Certified bond orders and charges of divinyl ketone in the Hubbard model

The molecule is C₅H₆O, with the SMILES C=CC(=O)C=C. Its six heavy atoms, numbered in that order, have one π orbital each, and the five bonds are 1–2–3–4, 5–6 and 3–5. The Hamiltonian is H = −t Σ hᵢⱼ + Σ εᵢnᵢ + U Σ nᵢ↑nᵢ↓, where hᵢⱼ = Σσ (c†ᵢσ cⱼσ + h.c.) hops along a bond. Here t = 1 and U = 2, so energies are in units of t. The site energy εᵢ is −1 on oxygen 4, and 0 elsewhere.

Consider the lowest state of this finite lattice model with six π electrons and total spin S = Sᶻ = 0, or the equal mixture if there are several. We bound its expectation values of 10 local operators X, such as h₁₂, n₄, n₁↑n₁↓ and S₁·S₂. A bond's order is ⟨hᵢⱼ⟩/2.

Bounds are rounded outwards (lower ones down, upper ones up). Ratios and percentages come from the printed numbers.

The Hückel levels are −2.115, −1 (twice), 0.254, 1 and 1.861, so six free electrons close a shell below a gap of 1.254. A Lanczos vector of spin 0 over 400 determinants shows that the lowest singlet has ⟨H⟩ ≤ −5.6110, against −5.0918 for the best determinant found, a correlation energy of 0.5192. So that singlet's ⟨X⟩ lies between the least and greatest values over all moments that obey its ceiling on ⟨H⟩, make ⟨A†B⟩ a positive semidefinite matrix, and have ⟨A†Z⟩ = 0 for Z = Σnᵢ − 6 and the total Sᶻ and S⁺. They are also invariant under spin rotations and the symmetry (1↔6, 2↔5). A and B run over 1, cᵢσ, nᵢ, nᵢ↑nᵢ↓, cᵢ↑cᵢ↓ and the spins Sᵢ and the families below, together with adjoints, spin-rotated images and i ↔ j.

level | added | moments | ⟨H⟩ ≥ | room under the ceiling | room/correlation energy | seconds for all X
1 | nᵢ↓cᵢ↑ on the 6 atoms | 94 | −5.7542 | 0.1432 | 28% | 1.7
2 | Sᶻᵢcⱼ↑ + S⁻ᵢcⱼ↓ on the 5 bonds; Sᶻᵢcₖ↑ + S⁻ᵢcₖ↓ on the 5 pairs i, k two bonds apart | 238 | −5.6307 | 0.0197 | 3.8% | 4.3
3 | nᵢcⱼ↑ on the 5 bonds; c†ⱼ↓cᵢ↑cᵢ↓ on the 5 bonds; c†ᵢσ cⱼσ′ and cᵢσ cⱼσ′ on the 5 bonds; the spin-½ parts of c†cc, one factor per atom, on the 5 connected triples | 784 | −5.6124 | 0.0014 | 0.27% | 62
4 | stationarity conditions, ⟨[H, A†B]⟩ = 0, true of any eigenstate, for A and B of the form cᵢ↑ or nᵢ↓cᵢ↑ | 784 | −5.6122 | 0.0012 | 0.23% | 59

Each end of each interval on ⟨X⟩ has its own verified certificate.

X | free electrons | level 1 | level 2 | level 3 | level 4 | symmetry-averaged trial state
h₁₂ | 1.759 | [1.29, 1.82] | [1.537, 1.722] | [1.6232, 1.6701] | [1.6445, 1.6512] | 1.6487
h₂₃ | 0.898 | [0.55, 1.11] | [0.68, 0.92] | [0.7562, 0.8137] | [0.7795, 0.7879] | 0.7831
h₃₄ | 1.323 | [0.96, 1.74] | [1.32, 1.60] | [1.4563, 1.5242] | [1.4869, 1.4977] | 1.4932
h₁₂ − h₂₃ | 0.861 | [0.25, 1.21] | [0.65, 1.01] | [0.8163, 0.9073] | [0.8568, 0.8715] | 0.8656
n₃ | 0.737 | [0.66, 1.16] | [0.794, 0.971] | [0.8550, 0.9004] | [0.8757, 0.8788] | 0.8773
n₄ | 1.593 | [0.95, 1.55] | [1.15, 1.37] | [1.2244, 1.2798] | [1.2480, 1.2574] | 1.2527
n₁↑n₁↓ | 0.164 | [0.035, 0.217] | [0.085, 0.156] | [0.1121, 0.1304] | [0.1206, 0.1217] | 0.1212
n₄↑n₄↓ | 0.635 | [0.05, 0.56] | [0.221, 0.402] | [0.2856, 0.3325] | [0.3050, 0.3144] | 0.3097
S₁·S₂ | −0.290 | [−0.62, 0.62] | [−0.484, −0.402] | [−0.4590, −0.4384] | [−0.4503, −0.4478] | −0.4491
S₂·S₃ | −0.076 | [−0.58, 0.58] | [−0.137, −0.056] | [−0.1000, −0.0803] | [−0.0928, −0.0857] | −0.0889

Level 1 proves that bond 1–2 has a higher order than 2–3. Level 2 proves that the interaction lowers ⟨n₁↑n₁↓⟩, that the interaction lowers ⟨S₁·S₂⟩, that atom 4 has a negative π charge and that atom 3 has a positive π charge. Subtracting level 4's intervals of h₁₂ and h₂₃ would give [0.8566, 0.8717], 1.03 times as wide as bounding the difference itself. Stationarity narrows the intervals by 64% for S₂·S₃ up to 94% for n₁↑n₁↓.

A worse trial state raises the ceiling. At level 3 the interval for h₂₃ then grows like this:

ceiling raised by | room | interval | width/√room
0 | 0.0014 | [0.7562, 0.8137] | 1.5
0.001 | 0.0024 | [0.7467, 0.8230] | 1.6
0.004 | 0.0054 | [0.7266, 0.8422] | 1.6
0.02 | 0.0214 | [0.6666, 0.8977] | 1.6

From the first row to the third, the width goes as the room to the power 0.52, near the ½ expected if the least energy at fixed ⟨X⟩ is quadratic in ⟨X⟩.